Bazley's bounds for two particles in a two-dimensional trap, with van der Waals repulsion

Two particles in ℝ² have H = ½(p₁² + p₂² + r₁² + r₂²) + V in oscillator units, with V = 3/r⁶ at distance r. E is the lowest level with relative angular momentum 0 (as for bosons) and an unexcited centre of mass.

Bounds are rounded outwards (lower ones down, upper ones up). Gaps come from the printed numbers.

Write the state as f(r) times the free exp(−r²/4). On f, H = 2 + K + V, and means ⟨…⟩ have the weight r exp(−r²/2). Here Krᵏ = k rᵏ − k² rᵏ⁻², so Kr² = −4 + 2r². ⟨Krᵏ⟩ = 0 gives ⟨r²⟩ = 2, ⟨r⁴⟩ = 8, ⟨r⁶⟩ = 48, ⟨r⁸⟩ = 384 and ⟨r¹⁰⟩ = 3840.

K has eigenfunctions f₀ = 1 and f₁ = 1 − (1/2)r², at 0 and 2, and ⟨f₁²⟩ = ⟨1 − r² + (1/4)r⁴⟩ = 1 − 2 + 2 = 1. If P projects on the first n, Schwarz's inequality gives Bazley's V ≥ P(PV⁻¹P)⁻¹P. K plus this smaller operator is an n × n matrix with all other levels untouched, so its levels are lower bounds. V⁻¹ = r⁶/3 needs
⟨f₀|r⁶|f₀⟩ = ⟨r⁶⟩ = 48
⟨f₀|r⁶|f₁⟩ = ⟨r⁶ − (1/2)r⁸⟩ = 48 − 192 = −144
⟨f₁|r⁶|f₁⟩ = ⟨r⁶ − r⁸ + (1/4)r¹⁰⟩ = 48 − 384 + 960 = 624.
Normalized, V⁻¹ ≈ [[16.00, −48.00], [−48.00, 208.0]], which is inverted before rounding.
n = 1 gives the level 3/48 ≈ 0.063 < 2, so E − 2 ≥ 0.062.
For n = 2, inverting and adding K gives [[0.203, 0.047], [0.047, 2.016]], with lowest eigenvalue 1.1095 − √(0.9065² + 0.047²) ≈ 0.202 < 4, so E − 2 ≥ 0.201.

Against the weight's r, ⟨r⁻⁶⟩ diverges, so first-order theory gives no upper bound. Here are the bounds on E − 2, with gaps relative to V's shift of this level, about 1.20.
n | lower | below the final upper bound
1 | 0.062 | 95%
2 | 0.201 | 84%
4 | 0.657 | 46%
8 | 1.133 | 5.9%
16 | 1.171 | 2.7%
32 | 1.191 | 1.1%
Inner projections and Rayleigh–Ritz on 24 powers of r, odd ones included and the trial ones starting at r³ (0.26 s), give 1.20334 ≤ E − 2 ≤ 1.20378. Altogether 3.20334 ≤ E ≤ 3.20378.